Intensity-dependent Rabi model with a Kerr term: bounds on ⟨a†²a²⟩

A doublet (σz = ±1, σ₊ = σ₋† = |↑⟩⟨↓|) couples to an untruncated oscillator a. In units of a's quantum,
H = a†a + σz + 0.2a†²a² + 0.25(a√(a†a) + √(a†a)a†)(σ₊ + σ₋).
Enclose ⟨a†²a²⟩ in the lowest of the states that H connects to |0,↓⟩ (no quanta).

Bounds are rounded outwards (lower ones down, upper ones up), and pivots are rounded down. Widths come from the printed numbers.

a√(a†a)σ₊ annihilates |0,↓⟩, and √(a†a)a†σ₊ and √(a†a)a†σ₋ alternately generate |0,↓⟩, |1,↑⟩, |2,↓⟩, |3,↑⟩, |4,↓⟩, …. In this chain d(n) = ⟨n|H|n⟩ and β(n) = ⟨n−1|H|n⟩², counting sites from 0.
|2j,↓⟩: d(2j) = 2j − 1 + 0.2(2j)(2j−1) = 0.8j² + 1.6j − 1, β(2j) = 0.0625(2j)².
|2j+1,↑⟩: d(2j+1) = (2j+1) + 1 + 0.2(2j+1)(2j) = 0.8j² + 2.4j + 2, β(2j+1) = 0.0625(2j+1)².
Thus d = −1, 2, 1.4, 5.2, 5.4, 10, 11, 16.4, … and β = 0, 0.0625, 0.25, 0.5625, 1, 1.5625, 2.25, 3.0625, ….

The lowest state is a trial state for H + εa†²a², whose lowest level therefore obeys E(ε) ≤ E(0) + ε⟨a†²a²⟩. So E(0) is needed from above, and E(±ε) from below. The state ψ = (100, −9, 2) has Σψ² = 10085 and Σdψ² = −10000 + 162 + 5.6 = −9832.4, and the links subtract 2(900√0.0625 + 18√0.25) ≥ 468, so ⟨H⟩ ≤ (−9832.4 − 468)/10085 ≤ −1.0213. Its own value of a†²a², (8)/10085 ≈ 7.93e-4, is no bound.

For ε = 0.05, d(2j) = j² + 1.5j − 1 and d(2j+1) = j² + 2.5j + 2. For any weight q > 0, a link can lower the energy by at most qψ(n)² + (β/q)ψ(n−1)², by a completed square. So H ≥ diag R, with R(n) = d(n) − q(n) − β(n+1)/q(n+1) and q(0) = 0. The weights q(2j) = 2j and q(2j+1) = 2j+1 give
R(2j) = j² + 1.5j − 1 − 2j − 0.0625(2j+1) = j² − 0.625j − 1.0625,
R(2j+1) = j² + 2.5j + 2 − (2j+1) − 0.0625(2j+2) = j² + 0.375j + 0.875.
Beyond site 3, R(n) ≥ R(4) = 1.6875 ≥ x = −1.0216, so there the pivots of H − x, eliminated inwards by p(n) = d(n) − x − β(n+1)/p(n+1), are at least q(n). From q(4) = 4, rounding down:
p(3): 6.5216 − 1/4 → 6.2716
p(2): 2.5216 − 0.5625/6.2716 → 2.4319
p(1): 3.0216 − 0.25/2.4319 → 2.9187
p(0): 0.0216 − 0.0625/2.9187 → 0.0001
All are positive, so E(0.05) ≥ −1.0216.

For ε = −0.05, d(2j) = 0.6j² + 1.7j − 1 and d(2j+1) = 0.6j² + 2.3j + 2. The same q gives R(2j) = 0.6j² − 0.425j − 1.0625 and R(2j+1) = 0.6j² + 0.175j + 0.875. Beyond site 3, R(n) ≥ R(4) = 0.4875 ≥ x = −1.0216, and from q(4) = 4:
p(3): 5.9216 − 1/4 → 5.6716
p(2): 2.3216 − 0.5625/5.6716 → 2.2224
p(1): 3.0216 − 0.25/2.2224 → 2.9091
p(0): 0.0216 − 0.0625/2.9091 → 0.0001
So E(−0.05) ≥ −1.0216.

Hence ⟨a†²a²⟩ ≥ (−1.0216 + 1.0213)/0.05 = −0.006 (which is trivial) and ⟨a†²a²⟩ ≤ (−1.0213 + 1.0216)/0.05 = 0.006. With more digits in the energies, and ⟨a†²a²⟩ ≈ 7.06e-4 as the scale:
last site kept | ε | lower | upper | width/⟨a†²a²⟩
1 | ±0.1 | −0.009 | 0.009 | 25
1 | ±0.01 | −0.09 | 0.09 | 255
1 | ±0.001 | −0.89 | 0.89 | 2521
3 | ±0.1 | 0.00063 | 0.00080 | 0.24
3 | ±0.01 | 0.00057 | 0.00085 | 0.40
3 | ±0.001 | −0.0006 | 0.0020 | 3.7
5 | ±0.1 | 0.00064 | 0.00079 | 0.21
5 | ±0.01 | 0.000699 | 0.000714 | 0.021
5 | ±0.001 | 0.0007045 | 0.0007075 | 0.0042

The curvature −E″(0) ≈ 0.0014 adds about 0.0014|ε| to the width at small ε, while errors in the energies are divided by |ε|. From the row with last site 5 and ε = ±0.001, 0.0007045 ≤ ⟨a†²a²⟩ ≤ 0.0007075.